A moment hierarchy for spins 1 on a trivalent cage of 6 quadrilaterals and 4 hexagons

All 16 sites have spin s = 1. H = Σ J Sᵢ·Sⱼ over 24 bonds:
J = 1 on the path 1–2–…–16, 1–4, 1–10, 2–11, 3–14, 5–8, 6–15, 7–16, 9–12, 13–16
It has 4.3×10⁷ states and 8 site symmetries. Enclose its ground-state energy E₀.

Bounds are rounded outwards (lower ones down, upper ones up). Gaps and percentages come from the printed bounds.

Luttinger–Tisza. The matrix J has det(x − J) = (x + 3)(x + 1)(x − 1)(x − 3)(x² + 2x − 1)(x² − 2x − 1)(x⁴ − 4x² + 1)². Its lowest eigenvalue is −3, so J + μ ⪰ 0 for μ = 3. Then H + ½Σ μSᵢ² is a sum of squares, and E₀ ≥ −½Σ μ s(s+1) = −½(16×3×2) ≥ −48.000. With s² instead, unentangled states have ⟨H⟩ ≥ −24.000.

Or split H into solvable pieces and their symmetry images, and add up the minima. S(A) sums the spins on the sites A:
  0.5 S₁·S(2,4,10) ≥ −0.5×1×(3 + 1) = −2 [8 images]
  0.5 S₃·S(2,4,14) ≥ −0.5×1×(3 + 1) = −2 [8 images]
Pairs in several pieces get their full J: 2×0.5 = 1 on 1–2, 1–4, 1–10, 3–4, 3–14 (and pairs equivalent by symmetry). So E₀ ≥ −8×2 − 8×2 = −32. Luttinger–Tisza's optimum would make 0.5 S₁·S(2,4,10) ≈ −3.0, below its minimum.

Singlets on 1–10, 2–11, 3–14, 4–5, 6–15, 7–16, 8–9, 12–13 give E₀ ≤ −8×2 = −16.

Matrix-product states of spin 0 keeping 10, 30, 100 and 300 multiplets (7 s) certify E₀ ≤ −30.034, −30.167, −30.172 and −30.172. From below, minimize ⟨H⟩ over moments that obey ⟨O†O⟩ ≥ 0 for O in a growing span of operators, and two commutator conditions that any ground state meets. Quadratics are Sᵢ·Sⱼ, Sᵢ×Sⱼ and the symmetric traceless tensors SᵢᵃSⱼᵇ (also with i = j). Gaps are relative to the best trial energy, −30.172:
  the identity and the 16 spins, which is Luttinger–Tisza with the best μ (20 moments, <0.1 s): E₀ ≥ −48.000, gap 59%
  + quadratics on the 24 bonds (199 moments, 0.1 s): E₀ ≥ −30.915, gap 2.5%
  + quadratics on 60 pairs within distance 2 (648 moments, 0.6 s): E₀ ≥ −30.616, gap 1.5%
  + quadratics on all 120 pairs (986 moments, 2 s): E₀ ≥ −30.458, gap 0.95%
  + ⟨[H, Sᵢ·Sⱼ×Sₖ]⟩ = 0 (986 moments, 2 s): E₀ ≥ −30.453, gap 0.93%
  + ⟨[O†, [H, O]]⟩ ≥ 0 (986 moments, 7 s): E₀ ≥ −30.373, gap 0.67%
  + Sᵢ(Sⱼ·Sₖ) and Sᵢ·Sⱼ×Sₖ on connected sites (3332 moments, 35 s): E₀ ≥ −30.226, gap 0.18%
So −1.8892 ≤ E₀/16 ≤ −1.8857. Entanglement gains at least −24 + 30.172 = 6.172, and the enclosure's width, 0.054, is 0.87% of that.

The quadratics gain 17.542 in reaching −30.458. That bound falls to −31.661 (7% of the gain lost) without Sᵢ·Sⱼ, falls to −36.468 (34% of the gain lost) without Sᵢ×Sⱼ and falls to −30.464 (under 1% of the gain lost) without the tensors.

Uncertified mean ⟨Sᵢ·Sⱼ⟩ in the last relaxation (trial state in brackets), for 56 of the 120 pairs:
  distance 1: −1.298 (−1.294) on 4 pairs like 1–2, −1.258 (−1.256) on 8 pairs like 1–4, −1.252 (−1.251) on 4 pairs like 1–10, −1.277 (−1.274) on 4 pairs like 3–4, −1.215 (−1.212) on 4 pairs like 3–14
  distance 2: 0.924 (0.926) on 8 pairs like 1–3, 0.810 (0.814) on 8 pairs like 1–5
  distance 3: −0.720 (−0.732) on 4 pairs like 1–6
  distance 4: 0.693 (0.704) on 8 pairs like 1–7
  distance 5: −0.694 (−0.708) on 4 pairs like 1–16
The pieces' gap of 6.1% arises as the trial state's unrounded correlations give 0.5 S₁·S(2,4,10) ≈ −1.90 against −2 and 0.5 S₃·S(2,4,14) ≈ −1.87 against −2.

With ⟨H⟩ at most the trial energy, quadratics and commutators certify that in any ground state ⟨Sᵢ·Sⱼ⟩, averaged over the 4 pairs like 3–14, is in [−1.324, −1.073], below the unentangled limit −1. Likewise S(S+1) ≤ 1.2, so the total spin is 0. As no loop is frustrated, Lieb–Mattis agrees.